Two protons and four neutrons in the 0f7/2 shell with a Gaussian force: bounds on the lowest T = 1 level

Two protons and four neutrons occupy one j = 7/2 orbit, a finite basis of 16 states, as in the simplest model of ⁴⁶Ti on a ⁴⁰Ca core. In MeV,
H = −2 n₀ − 1.36 n₁ − 1.25 n₂ − 1.3 n₃ − 0.66 n₄ − 1.33 n₅ − 0.38 n₆ − 2.65 n₇,
where n_J counts the pairs of angular momentum J = 0, …, 7 (isospin 1 for even J, 0 for odd). The pair energies come, scaled and rounded, from an attraction ∝ exp(−r²/μ²) that acts only in even partial waves, with μ = 1.5 in units of the oscillator length. Bound E, the lowest of the 124 levels with isospin T = 1 and any total spin I.

Bounds are rounded outwards (lower ones down, upper ones up), and the certificate's collected terms down. Gaps and percentages come from the printed numbers.

⟨H⟩ depends only on the mean n_J ≥ 0, so minimizing it under any conditions that every state obeys bounds E from below. There are 6·5/2 = 15 pairs, so E ≥ 15·(−2.65) = −39.75. Written as a sum over pairs, T² fixes Y = n₀ + n₂ + n₄ + n₆ at T(T + 1)/2 + 3·6·4/8 = 10. These sum rules give −33.25, at n₀ = 10 and n₇ = 5.

The square of the rank-k multipole operator (k = 1, …, 7) can't be negative. Recoupled into pairs, it is G_k = 6 + 2 Σ R_k(J) n_J ≥ 0, with R_k(J) = −8(−1)^J{7/2 7/2 J; 7/2 7/2 k} (a 6j symbol). The isovector one (k ≥ 1) is G′_k = 18 + 2 (Σ_(J even) − 3 Σ_(J odd)) R_k(J) n_J ≥ 0. The SO(5) quasi-spin Casimir gives n₀ = [(6 − v)(16 − v)/4 + t(t + 1) − 2]/8 at seniority v and reduced isospin t. State counting allows (v, t) = (0, 0), (2, 1), (4, 2), (4, 1), (4, 0) and (6, 1), with n₀ = 11/4, 7/4, 5/4, 3/4, 1/2 and 0, so n₀ ≤ 11/4.

Of these 15 inequalities the minimum violates nine. Each step imposes the violated one that raises the bound most. Only the closest runners-up are named, and bounds come from the unrounded minima.
1. G₇ = 6 − (12870 n₀ − 10010 n₁ + 6006 n₂ − 2730 n₃ + 910 n₄ − 210 n₅ + 30 n₆ − 2 n₇)/6435 is −14.0 there. Imposing G₇ ≥ 0 gives E ≥ −23.27, at n₂ ≈ 5.79, n₄ ≈ 4.21 and n₇ = 5. In its place, n₀ ≤ 11/4 would give −27.82, G₃ (which was −12) would give −28.58 and G₁ (which was −6.2) would give −29.47.
2. G′₁ = 18 − (126 n₀ − 354 n₁ + 102 n₂ − 234 n₃ + 46 n₄ − 18 n₅ − 42 n₆ + 294 n₇)/63 is −17.8 there. Imposing G′₁ ≥ 0 gives E ≥ −23.00, at n₁ ≈ 2.082, n₂ ≈ 9.882, n₄ ≈ 0.1175 and n₇ ≈ 2.918. In its place, G₆ (which was −0.64) would give −23.26.
3. G₁ = 6 − (126 n₀ + 118 n₁ + 102 n₂ + 78 n₃ + 46 n₄ + 6 n₅ − 42 n₆ − 98 n₇)/63 is −9.45 there. Imposing G₁ ≥ 0 gives E ≥ −22.52, at n₀ ≈ 3.80, n₁ ≈ 1.39, n₄ ≈ 3.96, n₆ ≈ 2.24 and n₇ ≈ 3.61. In its place, G′₇ (which was −0.96) would give −22.95.
4. G₃ = 6 − (462 n₀ + 286 n₁ + 22 n₂ − 186 n₃ − 202 n₄ + 6 n₅ + 238 n₆ − 98 n₇)/231 is −0.63 there. Imposing G₃ ≥ 0 gives E ≥ −22.39, at n₀ ≈ 3.722, n₁ ≈ 1.264, n₃ ≈ 0.1592, n₄ ≈ 4.111, n₆ ≈ 2.167 and n₇ ≈ 3.577. In its place, n₀ ≤ 11/4 would give −22.45.
5. G₅ = 6 − (6006 n₀ + 286 n₁ − 3146 n₂ + 78 n₃ + 2678 n₄ − 2178 n₅ + 742 n₆ − 98 n₇)/3003 is −5.65 there. Imposing G₅ ≥ 0 gives E ≥ −22.18, at n₀ = 11/4, n₁ = 9/8, n₂ ≈ 2.19, n₃ = 29/88, n₄ ≈ 2.39, n₆ ≈ 2.68 and n₇ = 39/11. In its place, n₀ ≤ 11/4 would give −22.18.
Now all 15 hold. For a certificate, subtract the conditions with rounded multipliers, collect terms, and give all 15 pairs the lowest coefficient:
H ≥ H − 0.06989 G₇ − 0.2255 G′₁ − 0.2312 G₁ − 0.2052 G₃ − 0.03627 G₅ − 1.582 (Y − 10)
≥ 8.5056 − 2.0459 n₀ − 2.0453 n₁ − 2.0459 n₂ − 2.0453 n₃ − 2.0458 n₄ − 1.3957 n₅ − 2.0458 n₆ − 2.0456 n₇
≥ 8.5056 − 15·2.0459 ≥ −22.19. The unrounded certificate, which isn't printed, proves the stronger −22.18.
Leaving out one group at a time, the linear program falls to −24.45 without the odd-rank G_k and to −23.26 without the G′_k, and can spare seniority or the even-rank G_k.

Trial states in this sector bound E from above. The one of seniority 0, with n_J ≈ 2.75, 0.42, 1.34, 0.97, 2.42, 1.53, 3.49, 2.08, gives E ≤ −19.48. The best T = 1 vector in 166 determinants (10 ms), with n_J ≈ 2.13, 0.85, 2.55, 0.87, 2.11, 0.38, 3.21, 2.90, gives E ≤ −20.53. The best vector's excess of 1.66 MeV over −22.19 comes from the certificate's terms (multiplier times value in the unrounded state), led by 0.2255·4.83 for G′₁ (66%), 0.6502·0.379 for n₅ (15%), 0.2052·0.913 for G₃ (11%), 0.03627·2.01 for G₅ (4%) and 0.06989·0.758 for G₇ (3%). The other 1% is rounding and smaller terms.

For O of the form a†a†a† (T1) or a†a†a (T2), the three-body terms of O†O + OO† ≥ 0 cancel, which leaves 37 matrix conditions on the n_J, of size ≤ 8. Step 5 violates twelve, above all T2 at rank 9/2 and isospin 1/2. That one implies −64 n₀ + 165 n₁ − 18 n₂ + 131 n₃ − 2 n₄ + 79 n₅ + 30 n₆ − 57 n₇ ≥ 0, where step 5 has −113, and this cut alone gives −21.38. With all 37, a minimum (uncertified) has n_J ≈ 1.82, 0.84, 3.29, 1.02, 1.67, 0.003, 3.22, 3.14.
conditions | E ≥ | gap | time
sum rules | −33.25 | 295% | <1 ms
linear program | −22.18 | 38% | 1 ms
+ T1 | −22.18 | 38% | 20 ms
+ T2 | −20.87 | 7.9% | 40 ms
Gaps to the upper bound are shares of the 4.31 MeV of binding below −16.22, the mean energy of all T = 1 states. So −20.87 ≤ E ≤ −20.53 MeV, with the lower bound from the T2 row, whose own certificate isn't printed.

With two protons, other numbers of neutrons and the least isospin that each allows, the two lower bounds and the upper one are:
neutrons | levels | linear program | + T1, T2 | E ≤
2 | 30 | −12.28 | −11.70 | −11.54
3 | 82 | −16.95 | −16.11 | −15.13
4 | 124 | −22.18 | −20.87 | −20.53
5 | 111 | −27.65 | −25.94 | −24.69
6 | 64 | −33.82 | −31.36 | −30.87
The second difference E(3) + E(5) − 2E(4) is therefore between −0.99 and 1.92 MeV. Its sign is left open.